Eight impenetrable particles of unequal masses

Point particles of masses 4, 1, 1, 4, 1, 4, 4 and 4 keep that order in a hard box of length 1. H = −Σ(1/mᵢ)∂ᵢ², and ψ vanishes at every contact, so this is a billiard in an 8-simplex. Bound its ground energy E, in units of π².

Bounds are rounded outwards (lower ones down, upper ones up). Percentages come from the printed bounds.

Equal masses m are free fermions with E = 204/m, and adding mass lowers E, so 51 ≤ E ≤ 204.

Let s₀, …, s₈ be the gaps. Their product φ is positive, and its local energy Hφ/φ, whose minimum is a lower bound (Barta), is 1/(2s₀s₁) + 2/(s₁s₂) + 2/(s₂s₃) + 1/(2s₃s₄) + 2/(s₄s₅) + 1/(2s₅s₆) + 1/(2s₆s₇) + 1/(2s₇s₈). Apply AM–GM with the weights (5, 6, 7, 2, 8, 3, 4, 5)/40. The resulting monomial is least at s = (5, 11, 13, 9, 10, 11, 7, 9, 5)/80, so π²E ≥ 8×40³/(5¹⁰·6⁶·7¹⁴·8¹⁰·9¹⁸·10¹⁰·11²²·12³·13¹³·16⁴·20¹⁰)^(1/40), or E ≥ 57.69.

Dropping the kinetic energy of every (k + 1)-th particle turns it into a wall that may stand anywhere. A block between walls costs e/length², and by Hölder the blocks together cost at least (Σ∛e)³. Unequal blocks are triangles and tetrahedra, certified by finite elements. Their e and all cube roots are rounded down.

k | frozen particles | blocks' masses and e | cost
1 | 1, 3, 5, 7 | (1) 1; (4) 1/4; (4) 1/4; (4) 1/4 | (1 + 0.629 + 0.629 + 0.629)³ ≥ 24.06
1 | 2, 4, 6, 8 | (4) 1/4; (1) 1; (1) 1; (4) 1/4 | (0.629 + 1 + 1 + 0.629)³ ≥ 34.58
2 | 1, 4, 7 | (1, 1) 5; (1, 4) 2.812; (4) 1/4 | (1.709 + 1.411 + 0.629)³ ≥ 52.69
2 | 2, 5, 8 | (4) 1/4; (1, 4) 2.812; (4, 4) 5/4 | (0.629 + 1.411 + 1.077)³ ≥ 30.28
2 | 3, 6 | (4, 1) 2.812; (4, 1) 2.812; (4, 4) 5/4 | (1.411 + 1.411 + 1.077)³ ≥ 59.27
3 | 1, 5 | (1, 1, 4) 9.474; (4, 4, 4) 7/2 | (2.115 + 1.518)³ ≥ 47.95
3 | 2, 6 | (4) 1/4; (1, 4, 1) 10.34; (4, 4) 5/4 | (0.629 + 2.178 + 1.077)³ ≥ 58.59
3 | 3, 7 | (4, 1) 2.812; (4, 1, 4) 6.027; (4) 1/4 | (1.411 + 1.819 + 0.629)³ ≥ 57.46
3 | 4, 8 | (4, 1, 1) 9.474; (1, 4, 4) 6.327 | (2.115 + 1.849)³ ≥ 62.28

Each particle moves in k of its k + 1 rows, so E ≥ 24.06 + 34.58 ≥ 58.64, E ≥ (52.69 + 30.28 + 59.27)/2 ≥ 71.12 and E ≥ (47.95 + 58.59 + 57.46 + 62.28)/3 ≥ 75.42. From above, try Πsᵃ, with a power a for each gap.

gap | adjacent Σ1/m | a | Σ(1/m)/(2a − 1) | mean s
s₀ | 1/4 | 1 | 1/4 | 3/36 = 0.083
s₁ | 1/4 + 1 = 5/4 | 7/4 | 1/2 | 4.5/36 = 0.125
s₂ | 1 + 1 = 2 | 2 | 2/3 | 5/36 = 0.139
s₃ | 1 + 1/4 = 5/4 | 7/4 | 1/2 | 4.5/36 = 0.125
s₄ | 1/4 + 1 = 5/4 | 7/4 | 1/2 | 4.5/36 = 0.125
s₅ | 1 + 1/4 = 5/4 | 7/4 | 1/2 | 4.5/36 = 0.125
s₆ | 1/4 + 1/4 = 1/2 | 5/4 | 1/3 | 3.5/36 = 0.097
s₇ | 1/4 + 1/4 = 1/2 | 5/4 | 1/3 | 3.5/36 = 0.097
s₈ | 1/4 | 1 | 1/4 | 3/36 = 0.083

With Σ(2a + 1) = 36 and the fourth column's sum, Dirichlet's integral gives π²E ≤ 35×34×(23/6)/4. A polynomial factor improves on it:

degree | terms | E ≤ | excess over 75.42 | time
0 | 1 | 115.6 | 53% | 8 ms
1 | 9 | 114.4 | 52% | 9 ms
2 | 45 | 105.3 | 40% | 10 ms
3 | 165 | 102.4 | 36% | 50 ms

So 75.42 ≤ E ≤ 102.4, where the lower bound is that of k = 3. The last trial state has the mean gaps (0.077, 0.128, 0.150, 0.129, 0.127, 0.127, 0.094, 0.093, 0.075).